Ground-state bootstrap of three planar rotors with cosine coupling

The angles φⱼ have period 2π, and nⱼ = −i ∂/∂φⱼ has no cut-off. H = n₁² + n₂² + 2n₃² + V, with
  V = −4 cos 2φ₁ − 4 cos(φ₁ + φ₂) − 4 cos(φ₂ − φ₃) − cos 2φ₃.
Bound the ground energy E₀ on both sides.

Bounds are rounded outwards (lower ones down, upper ones up). Gaps and growth factors come from the printed numbers.

The ground state is invariant under (φ₁, φ₂, φ₃) → (−φ₁, −φ₂, −φ₃) and (φ₁, φ₂, φ₃) → (φ₁ + π, φ₂ + π, φ₃ + π). For an angle θ, write i[H, θ] = 2κm with [θ, m] = i, and V′ = i[m, V]. The stationarity of m sin tθ is the recursion 2κt⟨m cos tθ m⟩ = ⟨V′ sin tθ⟩ − ½κt³⟨cos tθ⟩. For instance, at t = 1:
  θ = 2φ₁: κ = 4, m = 0.5n₁, V′ = 4 sin 2φ₁ + 2 sin(φ₁ + φ₂)
    ⟨m cos θ m⟩ = 0.25 − 0.25⟨cos 2φ₁⟩ + 0.125⟨cos(φ₁ − φ₂)⟩ − 0.25⟨cos 4φ₁⟩ − 0.125⟨cos(3φ₁ + φ₂)⟩
  θ = φ₁ + φ₂: κ = 2, m = 0.5n₁ + 0.5n₂, V′ = 4 sin 2φ₁ + 4 sin(φ₁ + φ₂) + 2 sin(φ₂ − φ₃)
    ⟨m cos θ m⟩ = 0.5 − 0.25⟨cos(φ₁ + φ₂)⟩ + 0.25⟨cos(φ₁ + φ₃)⟩ + 0.5⟨cos(φ₁ − φ₂)⟩ − 0.5⟨cos(3φ₁ + φ₂)⟩ − 0.5⟨cos(2φ₁ + 2φ₂)⟩ − 0.25⟨cos(φ₁ + 2φ₂ − φ₃)⟩
  θ = φ₂ − φ₃: κ = 3, m = (n₂ − 2n₃)/3, V′ = (4 sin(φ₁ + φ₂) + 12 sin(φ₂ − φ₃) − 4 sin 2φ₃)/3
    ⟨m cos θ m⟩ = (12 + 4⟨cos(φ₁ + φ₃)⟩ + 4⟨cos(φ₂ + φ₃)⟩ − 9⟨cos(φ₂ − φ₃)⟩ − 4⟨cos(φ₁ + 2φ₂ − φ₃)⟩ − 12⟨cos(2φ₂ − 2φ₃)⟩ − 4⟨cos(φ₂ − 3φ₃)⟩)/36

For a real periodic F, H is the local energy ε = (H exp F)/exp F plus a positive form in the operators ∂ⱼ − ∂ⱼF. Take
  F = 0.6 cos 2φ₁ + 0.4 cos(φ₁ + φ₂) + 0.7 cos(φ₂ − φ₃) + 0.1 cos 2φ₃
  ∂₁F = −1.2 sin 2φ₁ − 0.4 sin(φ₁ + φ₂)
  ∂₂F = −0.4 sin(φ₁ + φ₂) − 0.7 sin(φ₂ − φ₃)
  ∂₃F = 0.7 sin(φ₂ − φ₃) − 0.2 sin 2φ₃
  ε = −1.655 − 1.6 cos 2φ₁ − 3.2 cos(φ₁ + φ₂) − 0.28 cos(φ₁ + φ₃) − 0.48 cos(φ₁ − φ₂) − 0.28 cos(φ₂ + φ₃) − 1.9 cos(φ₂ − φ₃) − 0.2 cos 2φ₃ + 0.72 cos 4φ₁ + 0.48 cos(3φ₁ + φ₂) + 0.16 cos(2φ₁ + 2φ₂) + 0.28 cos(φ₁ + 2φ₂ − φ₃) + 0.735 cos(2φ₂ − 2φ₃) + 0.28 cos(φ₂ − 3φ₃) + 0.04 cos 4φ₃
A sum of squares proves ε ≥ −8, so E₀ ≥ −8. With more harmonics,
  F = 0.7 cos 2φ₁ + 0.53 cos(φ₁ + φ₂) + 0.84 cos(φ₂ − φ₃) + 0.12 cos 2φ₃ − 0.04 cos 4φ₁ − 0.07 cos(2φ₂ − 2φ₃)
  ε = −2.4191 − 0.976 cos 2φ₁ − 2.94 cos(φ₁ + φ₂) − 0.4452 cos(φ₁ + φ₃) − 0.742 cos(φ₁ − φ₂) + 0.0672 cos 2φ₂ − 0.4032 cos(φ₂ + φ₃) − 1.1272 cos(φ₂ − φ₃) − 0.04 cos 2φ₃ + 0.34 cos 4φ₁ + 0.742 cos(3φ₁ + φ₂) + 0.0848 cos(3φ₁ − φ₂) + 0.2809 cos(2φ₁ + 2φ₂) + 0.4452 cos(φ₁ + 2φ₂ − φ₃) + 0.0742 cos(φ₁ − φ₂ + 2φ₃) + 0.2184 cos(2φ₂ − 2φ₃) + 0.4032 cos(φ₂ − 3φ₃) + 0.0576 cos 4φ₃ − 0.224 cos 6φ₁ − 0.0848 cos(5φ₁ + φ₂) − 0.0742 cos(φ₁ + 3φ₂ − 2φ₃) − 0.3528 cos(3φ₂ − 3φ₃) − 0.0672 cos(2φ₂ − 4φ₃) + 0.0128 cos 8φ₁ + 0.0294 cos(4φ₂ − 4φ₃)
Now ε ≥ −7.4, so E₀ ≥ −7.4.

At level L, an operator O combines products of up to L of V's exponentials, and of up to L − 1 with one nⱼ. Every state has ⟨O†O⟩ ≥ 0, and the ground state is stationary and has ⟨O†[H, O]⟩ ≥ 0 too. The least and greatest ⟨H⟩ that they allow bound E₀, by exactly checked semidefinite duals. The gap is from the lower bound to the best trial energy, relative to the energy gained from V, −E₀ ≈ 6.06.

L | operators | lower, from ⟨O†O⟩ alone | lower | upper | gap | seconds
1 | 12 | −7.08 | −6.79 | none | 0.12 | 0.1
2 | 68 | −6.124 | −6.090 | −1.92 | 0.0051 | 13

Trial states give E₀ ≤ −5.79 (a product state) and E₀ ≤ −6.059 (all |nⱼ| ≤ 9). With constraints left out at level 2:

restriction | lower | distance from the best trial energy grows by
no exponential multiplies an nⱼ | −6.22 | ×5.2
⟨O†[H, O]⟩ ≥ 0 only at level 1, stationarity kept | −6.118 | ×1.9
no new operator uses φ₂ − φ₃ | −6.23 | ×5.5

The constraints bound other means too. The last two columns are uncertified.

mean of | certified at level 2, with ⟨H⟩ ≤ the trial energy | an optimum of ⟨O†O⟩ ≥ 0 at level 1 | product state
cos(φ₁ + φ₂) | [0.778, 0.799] | 0.79 | 0.79
cos(φ₂ − φ₃) | [0.698, 0.734] | 0.73 | 0.67
cos 2φ₁ | [0.646, 0.679] | 0.68 | 0.69
cos 2φ₃ | [0.306, 0.342] | 0.47 | 0.39

Second-order perturbation theory gives −8.73, which is provably too low. The harmonic approximation min V + ½Σω, with min V ≈ −13 and ω ≈ 2.92, 5.98, 6.62, gives −5.24, which is provably too high.